Stretching zero-point energy of ethyl isocyanate

Consider the 9 bonds of ethyl isocyanate (SMILES CCN=C=O), with the dihedral C–C–N–C near 180°, leaving out all other motion: 1 is C–C (1.525 Å, a = 1.75 Å⁻¹); 2 is C–N (1.439 Å, a = 1.91 Å⁻¹); 3 is C–N (1.200 Å, a = 2.11 Å⁻¹); 4 is C–O (1.176 Å, a = 2.32 Å⁻¹); 5 and 6 are C–H (1.105 Å, a = 1.98 Å⁻¹); 7 is C–H (1.101 Å, a = 1.92 Å⁻¹); 8 and 9 are C–H (1.101 Å, a = 1.93 Å⁻¹). With Δrᵢ a bond's extension and aᵢ its Morse parameter, let xᵢ = aᵢΔrᵢ ∈ ℝ, pᵢ = −i∂/∂xᵢ and yᵢ = 1 − exp(−xᵢ). Wilson's kinetic matrix and B3LYP/def2-SVP force constants, rounded and without couplings under 0.4%, give symmetric matrices g and f. In cm⁻¹, H = p·gp + y·fy, with

p·gp = 8.604p₁² + 9.517p₂² + 11.61p₃² + 13.23p₄² + 71.08(p₅² + p₆²) + 66.84p₇² + 67.54(p₈² + p₉²) − 3.444p₁p₂ − 3.32(p₁p₅ + p₁p₆) − 3.253p₁p₇ − 3.375(p₁p₈ + p₁p₉) − 8.014p₂p₃ − 3.509(p₂p₅ + p₂p₆) − 13.69p₃p₄ − 3.177p₅p₆ − 3.293(p₇p₈ + p₇p₉) − 3.243p₈p₉,
y·fy = 37570y₁² + 37990y₂² + 92100y₃² + 73880y₄² + 32760(y₅² + y₆²) + 36280y₇² + 35930(y₈² + y₉²) + 4999y₁y₂ + 642.4y₁y₃ + 1278(y₁y₅ + y₁y₆) + 608.6y₁y₇ + 890.8(y₁y₈ + y₁y₉) − 772.9y₂y₄ + 2587(y₂y₅ + y₂y₆) + 11420y₃y₄ − 498.2(y₃y₅ + y₃y₆) + 640.5y₅y₆ + 312.9y₈y₉.

Bound its lowest eigenvalue E. All claims are about this model, not about experiment.

Bounds, including any figure marked "at least", are rounded outwards (lower ones down, upper ones up); within lower bounds, ε and d·η/2 are rounded up, and the bonds' energies down. The percentages below come from the printed numbers.

Uncoupled, each bond would be a Morse oscillator with energy √(gᵢᵢfᵢᵢ) − gᵢᵢ/4, in all 566.402 + 598.912 + 1031.158 + 985.344 + 2·1508.199 + 1540.517 + 2·1540.906 = 10820.543. Since |2gᵢⱼpᵢpⱼ| ≤ ε(gᵢᵢpᵢ² + gⱼⱼpⱼ²) for ε = |gᵢⱼ|/√(gᵢᵢgⱼⱼ), and likewise for f, paying for the cross terms leaves the shares (0.463, 0.291, 0.065, 0.447, 0.841, 0.841, 0.882, 0.879, 0.879) of the gᵢᵢ and (0.854, 0.851, 0.914, 0.922, 0.929, 0.929, 0.991, 0.982, 0.982) of the fᵢᵢ. So E ≥ 356.51 + 298.53 + 251.85 + 633.21 + 2·1333.86 + 1441.13 + 2·1432.46 = 8513.87, and with one quantum in bond 3 the next level is at least 9016.45.

Completing a square with any vector field F(x) gives p·gp ≥ div F − F·g⁻¹F. Take F = N(y − η) for a matrix N with diagonal d, so that div F = Σdᵢ(1 − yᵢ), and put η = f⁻¹d/2. What remains is a quadratic form, and

E ≥ tr N − d·η/2 whenever f − Nᵀg⁻¹N ⪰ 0.

For N = diag(370.8, 308.9, 500.3, 609.9, 1438.2, 1438.2, 1477.2, 1481.4, 1481.4) that matrix has the pivots 20300, 24400, 47100, 16400, 2660, 2010, 2940, 2020, 3.48, and E ≥ 9106.3 − 79.27. The choice N = √(gf) makes the matrix vanish. Its trace is half the sum of the harmonic frequencies 912.8, 1141.6, 1542.7, 2452.2, 3028.3, 3043.5, 3070.7, 3145.9, 3155.4, which before their rounding is at least 10746.55. It has d = (557.65, 569.74, 967.34, 931.68, 1524.64, 1524.64, 1556.64, 1557.12, 1557.12) and η = (0.00555, 0.00564, 0.00499, 0.00595, 0.0228, 0.0228, 0.0214, 0.0215, 0.0215), whose unrounded values give d·η/2 ≤ 93.18.

From above, take the product of exp(−bᵢ(1 − mᵢ)xᵢ + bᵢyᵢ), with b = (66.08, 63.18, 89.07, 74.73, 21.47, 21.47, 23.3, 23.06, 23.06) and means ⟨y⟩ = m = (0.00566, 0.00606, 0.00533, 0.00631, 0.0228, 0.0228, 0.0214, 0.0215, 0.0215). Its energy is 5364.30 (kinetic) + 5364.49 (variances) + 94.29 (m·fm). Ritz's method multiplies it by polynomials in y. Each distance below is to the best opposite bound, 10653.37 or 10654.10, relative to the anharmonic correction 93.18.

method | bound | distance | time
N diagonal | ≥ 9027.03 | 1750% | 50 ms
N on bonds that meet (37 entries) | ≥ 10585.5 | 74% | 60 ms
N full (81 entries) | ≥ 10653.37 | 0.78% | 60 ms
degree 0 (1 function) | ≤ 10823.1 | 182% | 60 ms
degree 2 (55 functions) | ≤ 10671.1 | 19% | 70 ms
degree 4 (715 functions) | ≤ 10655.9 | 2.7% | 100 ms
degree 6 (5005 functions) | ≤ 10654.10 | 0.78% | 400 ms

Temple's inequality cannot start, since 9016.45 is 1640 below the trial energy. So 10653.37 ≤ E ≤ 10654.10 for ethyl isocyanate, and the uncoupled value is too high by at least 160.

Forcing some entries of N to zero, and maximizing its trace again, shows what the 5 kinds of pair with the largest |NᵢⱼNⱼᵢ| are worth; the loss is the fall in the lower bound. Couplings are relative to the geometric mean of the diagonal, and the correlation of the y's is the Ritz state's.

pairs | bonds | in g | in f | correlation | loss
(3,4) | C–N, C–O | −0.552 | 0.069 | −0.337 | 510
(2,3) | C–N, C–N | −0.381 | 0 | −0.209 | 300
(1,2) | C–C, C–N | −0.190 | 0.066 | −0.135 | 71
(2,4) | C–N, C–O | 0 | −0.007 | −0.033 | 46
(1,7) | C–C, C–H | −0.068 | 0.008 | −0.034 | 48

For other masses, recalculate the full N, and the Ritz value at degree 6 with b and m adapted to the new g. A deuteron on bond 5 makes g₅₅ = 38.32 and 10253.48 ≤ E ≤ 10254.22. A deuteron on bond 7 makes g₇₇ = 36.03 and 10246.05 ≤ E ≤ 10246.78. A deuteron on bond 8 makes g₈₈ = 36.41 and 10245.90 ≤ E ≤ 10246.62. These brackets do not decide which site is lowest.

Gaps and ratios use the printed bounds unless stated. Intermediate decimals and uncertified values are each rounded from full precision. The final lower bound is that of the full N, kept to eight decimals.